Seven pairs in 14 random-matrix levels, with repulsive pairing

A grain has 14 twofold levels at ε₁, …, ε₁₄ = 0, 1, 2.4, 2.8, 3.7, 5.4, 6.7, 7.1, 7.7, 8.4, 9.8, 11, 11.3, 13. With b_i† creating a pair in level i and n_i = b_i†b_i = 0 or 1, H = Σ 2ε_i n_i − Σ G_ij b_i†b_j, where G_ij = −0.5 for all i and j. Bound the lowest energy E of 14 electrons that are all paired (3,432 states).

Bounds are rounded outwards (lower ones down, upper ones up). Gaps come from the printed numbers.

The best single filling of seven levels gives E ≤ 44 + 3.5 = 47.5. Second-order perturbation theory lowers that by 0.5²/0.8 + 0.5²/2 + 0.5²/3.4 + 0.5²/3.4 + … (49 terms) ≈ 1.512, to 45.988, which the bounds below show to be under E. ⟨H⟩ is linear in the positive matrix P_ij = ⟨b_i†b_j⟩ of trace 7, and a single pair's energies are ≥ 0.27, 2.32, 5.02, 6.01, …, so E ≥ 7·0.27 = 1.89. Yang's cap of 7·8/14 = 4 on P's eigenvalues gives E ≥ 4·0.27 + 3·2.32 ≥ 8.04.

Projected BCS gives E ≤ 46.7487 and diagonalization gives E ≤ 46.6838, a gain of 0.8162 on the single filling, and gaps are shares of that. Minimizing ⟨H⟩ under more and more conditions that every state obeys (⪰ 0 marks a Gram matrix) gives lower bounds:
(1) P ⪰ 0, ⟨n_i⟩ ≤ 1 and Σ⟨n_i⟩ = 7 (105 moments, 30 ms): E ≥ 43.9999, gap 329%. This optimum has |P(6,7)| = 0.29, above √((1 − ⟨n₆⟩)(1 − ⟨n₇⟩)) = √((1 − 1.00)(1 − 1.00)), which (2) forbids.
(2) Holes, ⟨b_i b_j†⟩ ⪰ 0 (105 moments, 30 ms): E ≥ 46.6776, gap 0.76%.
(3) Positive density matrices for all 91 sets of two levels (196 moments, 0.2 s): E ≥ 46.6776, no gain to these digits.
(4) ⟨n_i n_j⟩ ⪰ 0 and Σ_j ⟨n_i n_j⟩ = 7⟨n_i⟩ (196 moments, 0.3 s): E ≥ 46.6776, no gain to these digits. This optimum violates (5), with the eigenvalue −0.011 at k = 8.
(5) The 28 matrices ⟨m b_i†b_j + (1 − m) b_j b_i†⟩ ⪰ 0, with m = n_k or 1 − n_k and i, j ≠ k (196 moments, 0.3 s): E ≥ 46.6788, gap 0.61%.
(6) Both halves of (5) separately, with Σ_(k≠i,j) ⟨n_k b_i†b_j⟩ = 6 P_ij for i ≠ j (1,288 moments, 2 s): E ≥ 46.6802, gap 0.44%.
At (5), dropping (2) gives 46.6330, (3) gives 46.6776 and (4) gives 46.6788.

Some of the moments at some of these optima (uncertified), beside the trial states':
optimum | (1) | (2) | (4) | (6) | projected BCS | diagonalization
⟨n₁⟩ | 1.00 | 1.00 | 1.00 | 1.00 | 1.00 | 1.00
⟨n₄⟩ | 1.00 | 1.00 | 1.00 | 1.00 | 0.99 | 1.00
⟨n₅⟩ | 1.00 | 0.99 | 0.99 | 0.99 | 0.99 | 0.99
⟨n₆⟩ | 1.00 | 0.98 | 0.98 | 0.99 | 0.99 | 0.99
⟨n₇⟩ | 1.00 | 0.91 | 0.91 | 0.91 | 0.97 | 0.91
⟨n₈⟩ | 0.00 | 0.08 | 0.08 | 0.08 | 0.02 | 0.08
⟨n₉⟩ | 0.00 | 0.02 | 0.02 | 0.02 | 0.01 | 0.02
⟨n₁₀⟩ | 0.00 | 0.01 | 0.01 | 0.01 | 0.01 | 0.01
⟨n₁₁⟩ | 0.00 | 0.01 | 0.01 | 0.01 | 0.01 | 0.01
⟨n₁₄⟩ | 0.00 | 0.002 | 0.002 | 0.002 | 0.003 | 0.002
P(7,1) | −0.16 | 0.01 | 0.01 | 0.01 | 0.01 | 0.01
P(7,6) | −0.29 | 0.03 | 0.03 | 0.03 | 0.02 | 0.03
P(7,8) | 0.00 | −0.26 | −0.26 | −0.25 | −0.09 | −0.25
P(7,9) | 0.00 | −0.10 | −0.10 | −0.10 | −0.08 | −0.09
P(7,14) | 0.00 | −0.02 | −0.02 | −0.02 | −0.03 | −0.02
P's top eigenvalue | 1.32 | 1.11 | 1.11 | 1.11 | 1.09 | 1.11

So E is 46.6802 to 46.6838, with the lower bound from step (6), whose own certificate isn't printed. Other sectors are bounded by separate runs of step (6) and of the trial states. With levels 7 and 8 blocked by single electrons (energy 6.7 + 7.1) and six pairs in the rest, the total is 46.9064 to 46.9083. Breaking that pair changes the energy by 0.2226 to 0.2281, against 0.4 without interaction. With levels 6 and 8 blocked by single electrons (energy 5.4 + 7.1) and six pairs in the rest, the total is 48.1549 to 48.1568. Breaking that pair changes the energy by 1.4711 to 1.4766, against 1.7 without interaction.